The fourth gap of the optical superlattice −4 cos 6x + 2 cos 10x

An atom on the infinite line has H = −d²/dx² + V with V = −4 cos 6x + 2 cos 10x, of period π, in recoil units. Bound the gap between bands 4 and 5.

Bounds are rounded outwards (lower ones down, upper ones up). Percentages, and bounds on the gap for this V, come from the printed numbers.

V is even, so by Floquet theory gap n lies between the levels aₙ and bₙ that grow out of cos nx and sin nx. Here they are a₄ and b₄, of period π. Subdividing the period proves V ≥ v = −5.55, against −6 from the amplitudes alone.

a₄ is the third level among 1, cos 2x, cos 4x, …, where
V × 1 = −4 cos 6x + 2 cos 10x
V cos 2x = −2 cos 4x − cos 8x + cos 12x
V cos 4x = −2 cos 2x + cos 6x − 2 cos 10x + cos 14x
V cos 6x = −2 + cos 4x − 2 cos 12x + cos 16x
V cos 8x = −cos 2x − 2 cos 14x + cos 18x
Twice the mean of f(H − E)g, for f and g up to cos 8x, is the matrix

  [−2E, 0, 0, −4, 0]
  [0, 4 − E, −2, 0, −1]
  [0, −2, 16 − E, 1, 0]
  [−4, 0, 1, 36 − E, 0]
  [0, −1, 0, 0, 64 − E]

At E = 16.276 its pivots in Gaussian elimination (exact in sign) are −32.6, −12.3, 0.0498, 0.151 and −23.5. As three are negative, min–max gives a₄ < 16.276. On the omitted waves H − E ≥ q² + v − E, where q ≥ 10 is the wave number. So the Schur complement is at least the matrix minus Σ uuᵀ/(q² + v − E), with u each wave's column of couplings. For the lower bound take E = 16.221:

omitted | u | denominator
cos 10x | (2, 0, −2, 0, 0) | 100 − 5.55 − 16.221 = 78.229
cos 12x | (0, 1, 0, −2, 0) | 144 − 5.55 − 16.221 = 122.229
cos 14x | (0, 0, 1, 0, −2) | 196 − 5.55 − 16.221 = 174.229
cos 16x | (0, 0, 0, 1, 0) | 256 − 5.55 − 16.221 = 234.229
cos 18x | (0, 0, 0, 0, 1) | 324 − 5.55 − 16.221 = 302.229

The entries that change are
(1, 1): −32.442 − 4/78.229 ≈ −32.4931319
(1, 3): 0 + 4/78.229 ≈ 0.0511319
(2, 2): −12.221 − 1/122.229 ≈ −12.2291814
(2, 4): 0 + 2/122.229 ≈ 0.0163627
(3, 3): −0.221 − 4/78.229 − 1/174.229 ≈ −0.2778715
(3, 5): 0 + 2/174.229 ≈ 0.0114791
(4, 4): 19.779 − 4/122.229 − 1/234.229 ≈ 19.7420052
(5, 5): 47.779 − 4/174.229 − 1/302.229 ≈ 47.7527330

The pivots become −32.5, −12.2, 0.0493, 0.311 and 7.36. As only two are negative, a₄ ≥ 16.221.

b₄ is the second level among sin 2x, sin 4x, sin 6x, …, where
V sin 2x = 2 sin 4x − 3 sin 8x + sin 12x
V sin 4x = 2 sin 2x − sin 6x − 2 sin 10x + sin 14x
V sin 6x = −sin 4x − 2 sin 12x + sin 16x
V sin 8x = −3 sin 2x − 2 sin 14x + sin 18x
V sin 10x = −2 sin 4x − 2 sin 16x + sin 20x
Up to sin 10x the matrix is

  [4 − E, 2, 0, −3, 0]
  [2, 16 − E, −1, 0, −2]
  [0, −1, 36 − E, 0, 0]
  [−3, 0, 0, 64 − E, 0]
  [0, −2, 0, 0, 100 − E]

At E = 16.224 its pivots are −12.2, 0.103, 10.1, 43.9 and −0.0945. As two are negative, b₄ < 16.224. For the lower bound take E = 16.218:

omitted | u | denominator
sin 12x | (1, 0, −2, 0, 0) | 144 − 5.55 − 16.218 = 122.232
sin 14x | (0, 1, 0, −2, 0) | 196 − 5.55 − 16.218 = 174.232
sin 16x | (0, 0, 1, 0, −2) | 256 − 5.55 − 16.218 = 234.232
sin 18x | (0, 0, 0, 1, 0) | 324 − 5.55 − 16.218 = 302.232
sin 20x | (0, 0, 0, 0, 1) | 400 − 5.55 − 16.218 = 378.232

The entries that change are
(1, 1): −12.218 − 1/122.232 ≈ −12.22618
(1, 3): 0 + 2/122.232 ≈ 0.01636
(2, 2): −0.218 − 1/174.232 ≈ −0.22374
(2, 4): 0 + 2/174.232 ≈ 0.01148
(3, 3): 19.782 − 4/122.232 − 1/234.232 ≈ 19.74501
(3, 5): 0 + 2/234.232 ≈ 0.00854
(4, 4): 47.782 − 4/174.232 − 1/302.232 ≈ 47.75573
(5, 5): 83.782 − 4/234.232 − 1/378.232 ≈ 83.76228

The pivots become −12.2, 0.103, 10.1, 44.2 and 1.00. As only one is negative, b₄ ≥ 16.218.

So −0.003 ≤ a₄ − b₄ ≤ 0.058, which leaves even its sign open. With other numbers of waves in each sector:

waves | b₄ | a₄ | uncertainty/gap | time
3 | [16.214, 16.276] | [16.20, 16.33] | 3327% | 3 ms
4 | [16.215, 16.271] | [16.221, 16.277] | 1940% | 3 ms
5 | [16.2185, 16.2240] | [16.221, 16.276] | 1048% | 2 ms
6 | [16.2185, 16.2240] | [16.2243, 16.2301] | 196% | 2 ms
7 | [16.2187263, 16.2187300] | [16.2243, 16.2301] | 101% | 4 ms
8 | [16.2187263, 16.2187299] | [16.224497, 16.224540] | 0.81% | 2 ms
9 | [16.2187263, 16.2187296] | [16.2244981, 16.2245015] | 0.12% | 2 ms
10 | [16.21872640, 16.21872646] | [16.2244981, 16.2245014] | 0.058% | 3 ms
11 | [16.21872640, 16.21872646] | [16.22449820, 16.22449827] | 0.0023% | 2 ms

The gap therefore lies in [0.00577174, 0.00577187]. The table's percentages take the gap as 0.005771805. Against a₄ ≈ 16.22450, the upper bound from five waves, 16.27583, is 0.05133 too high and the lower one, 16.22111, is 0.00339 too low. Using the smallest denominator throughout would leave it 0.01037 too low. Aronszajn's projection of V − v on the same waves leaves it 0.00233 too low.

No sum of the steps 6 and 10 takes wave number −4 to 4, so this gap opens only through scattering that includes a backward step.

Changing one amplitude:

amplitude of cos 10x | a₄ − b₄
−2 | [−0.00221, −0.00220]
0 | 0, as the period shortens
1 | [0.00243, 0.00244]
2 | [0.00577, 0.00578]
4 | [0.0150, 0.0151]
6 | [0.0275, 0.0276]